What does it cost to align the spins of Te²⁴⁺?

Te²⁴⁺ (nickel-like tellurium) has 28 electrons and a fixed nucleus, with H = Σᵢ(−½∇ᵢ² − 52/rᵢ) + W (continuum, nonrelativistic, atomic units), where W sums 1/rᵢⱼ over 378 pairs. Bound the lowest energy E(S) at total spin S = 0, 2, 4, 6, 8, 9, 10, 13 and 14, and compare it with the ground state's, E₀.

Bounds, including those on the percentage cost of full polarization, are rounded outwards (lower ones down, upper ones up). Gaps and percentages come from the printed numbers.

The Hartree–Fock determinant [Ar] 3d¹⁰ ¹S gives E₀ ≤ −6347. A multiplet of spin S or more has a component with 14 + S electrons up and 14 − S down, which fill levels separately. Without W, shell n holds n² of each at −1352/n²:

S | up, by shell | down, by shell | Σ 1/(2n²) | E(S) ≥
0 | 1 + 4 + 9 | 1 + 4 + 9 | 3 | −8112
2 | 1 + 4 + 9 + 2 | 1 + 4 + 7 | 425/144 | −7981
4 | 1 + 4 + 9 + 4 | 1 + 4 + 5 | 209/72 | −7850
6 | 1 + 4 + 9 + 6 | 1 + 4 + 3 | 137/48 | −7718
8 | 1 + 4 + 9 + 8 | 1 + 4 + 1 | 101/36 | −7587
9 | 1 + 4 + 9 + 9 | 1 + 4 | 89/32 | −7521
10 | 1 + 4 + 9 + 10 | 1 + 3 | 43/16 | −7267
13 | 1 + 4 + 9 + 13 | 1 | 77/32 | −6507
14 | 1 + 4 + 9 + 14 | 0 | 31/16 | −5239

This already excludes S = 14 for the ground state. Smearing the 28 electrons to Gaussians of width s lowers their repulsion, and their difference from a screening charge (charges q shaped like exp(−r²/a²)) has a positive Coulomb energy. Dropping that square gives Onsager's inequality W ≥ Σᵢu(rᵢ) − D, with u(r) = maxₛ[Σq erf(r/√(a² + s²))/r − 1/(√(2π)s)] and D = ΣΣqq′/√(π(a² + a′²)). That leaves independent electrons, whose lowest levels we add up. In −½∇² − 52/r + u with no condition on the spin, (q, a) = (2, 0.031), (7.1, 0.094), (18.8, 0.27) gives D ≤ 1632.47 and, per electron, the lower bounds 1s² −1162.59, 2s² −200.89, 2p⁶ −191.51, 3s² −61.86, 3p⁶ −57.80, 3d¹⁰ −50.15, so E₀ ≥ −4848.04 − 1632.47 ≥ −6481.

Refitting the screening for each S, and taking a determinant of that spin, brackets each excitation energy:

S | determinant | E(S) ≤ | E(S) ≥ | E(S) − E₀
0 | [Ar] 3d¹⁰ | −6347 | −6481 | 0 to 134
2 | [Ar] 3d⁸ 4s 4p | −6304 | −6435 | 0 to 177
4 | [Ar] 3d⁶ 4s 4p³ | −6258 | −6384 | 0 to 223
6 | [Ne] 3s² 3p⁵ 3d⁵ 4s 4p³ 4d² | −6196 | −6317 | 30 to 285
8 | [Ne] 3s² 3p³ 3d⁵ 4s 4p³ 4d⁴ | −6126 | −6241 | 106 to 355
9 | [Ne] 3s 3p³ 3d⁵ 4s 4p³ 4d⁵ | −6087 | −6198 | 149 to 394
10 | 1s² 2s² 2p⁵ 3s 3p³ 3d⁵ 4s 4p³ 4d⁵ 4f | −5910 | −6014 | 333 to 571
13 | 1s² 2s 2p³ 3s 3p³ 3d⁵ 4s 4p³ 4d⁵ 4f⁴ | −5348 | −5429 | 918 to 1133
14 | 1s 2s 2p³ 3s 3p³ 3d⁵ 4s 4p³ 4d⁵ 4f⁵ | −4174 | −4236 | 2111 to 2307

Here are the certificates for four of these rows. For S = 4, (q, a) = (1.8, 0.029), (6.1, 0.083), (13.4, 0.23), (6.7, 0.52) and D ≤ 1496.72 (the unrounded sum of self-energies near 44.6, 179, 311, 34.4 and cross terms near 141, 117, 26.1, 377, 87.6, 178). For S = 6, (q, a) = (1.7, 0.029), (6.1, 0.083), (11.3, 0.22), (8.8, 0.52) and D ≤ 1417.30 (the unrounded sum of self-energies near 39.8, 179, 232, 59.4 and cross terms near 133, 97.7, 32.4, 331, 115, 199). For S = 10, (q, a) = (1.7, 0.029), (5.2, 0.083), (8.8, 0.2), (12.2, 0.52) and D ≤ 1272.14 (the unrounded sum of self-energies near 39.8, 130, 154, 114 and cross terms near 113, 83.5, 44.9, 238, 136, 217). For S = 14, (q, a) = (1.1, 0.039), (3.3, 0.093), (7.8, 0.21), (15.7, 0.49) and D ≤ 1003.83 (the unrounded sum of self-energies near 12.4, 46.7, 116, 201 and cross terms near 40.6, 45.3, 39.6, 126, 117, 259). Lower bounds on the filled levels:

subshell | S = 4 | S = 6 | S = 10 | S = 14
1s | 1↑ 1↓ −1167.97 | 1↑ 1↓ −1173.71 | 1↑ 1↓ −1185.90 | 1↑ −1228.84
2s | 1↑ 1↓ −207.29 | 1↑ 1↓ −211.19 | 1↑ 1↓ −219.30 | 1↑ −238.24
2p | 3↑ 3↓ −197.93 | 3↑ 3↓ −202.07 | 3↑ 2↓ −210.97 | 3↑ −233.31
3s | 1↑ 1↓ −65.85 | 1↑ 1↓ −68.04 | 1↑ −71.82 | 1↑ −77.75
3p | 3↑ 3↓ −61.95 | 3↑ 2↓ −64.24 | 3↑ −68.29 | 3↑ −75.04
3d | 5↑ 1↓ −54.84 | 5↑ −57.39 | 5↑ −61.99 | 5↑ −69.66
4s | 1↑ −30.20 | 1↑ −31.01 | 1↑ −32.26 | 1↑ −33.94
4p | 3↑ −28.58 | 3↑ −29.41 | 3↑ −30.72 | 3↑ −32.58
4d | empty | 2↑ −26.63 | 5↑ −28.04 | 5↑ −29.97
4f | empty | empty | 1↑ −24.93 | 5↑ −26.38

So E(4) ≥ −4886.48 − 1496.72 ≥ −6384, E(6) ≥ −4898.95 − 1417.30 ≥ −6317, E(10) ≥ −4741.44 − 1272.14 ≥ −6014 and E(14) ≥ −3231.61 − 1003.83 ≥ −4236. As −6317 > −6347, every ground state of Te²⁴⁺ has S ≤ 5. S = 4 is not excluded: its determinant is 89 above the best one, but its gap is 126. Between neighbouring rows the bounds prove E(9) < E(10), E(10) < E(13) and E(13) < E(14).

Each gap, split by evaluating the steps in the determinant, against its exchange energy X (uncertified):

S | gap | smearing loss | dropped square | the rest | X | gap/X
0 | 134 | 60 | 73 | 1 | 145 | 0.92
2 | 131 | 58 | 71 | 2 | 141 | 0.93
4 | 126 | 55 | 69 | 2 | 138 | 0.91
6 | 121 | 53 | 66 | 2 | 136 | 0.89
8 | 115 | 49 | 63 | 3 | 135 | 0.85
9 | 111 | 48 | 61 | 2 | 136 | 0.82
10 | 104 | 45 | 57 | 2 | 131 | 0.79
13 | 81 | 34 | 45 | 2 | 124 | 0.65
14 | 62 | 23 | 38 | 1 | 113 | 0.55

From S = 0 to 14 the antiparallel pairs, which no Fermi hole keeps apart, go from 196 to 0, and the smearing loss from 41% to 20% of X. Full polarization costs between 33.2% and 35.6% of the total binding energy.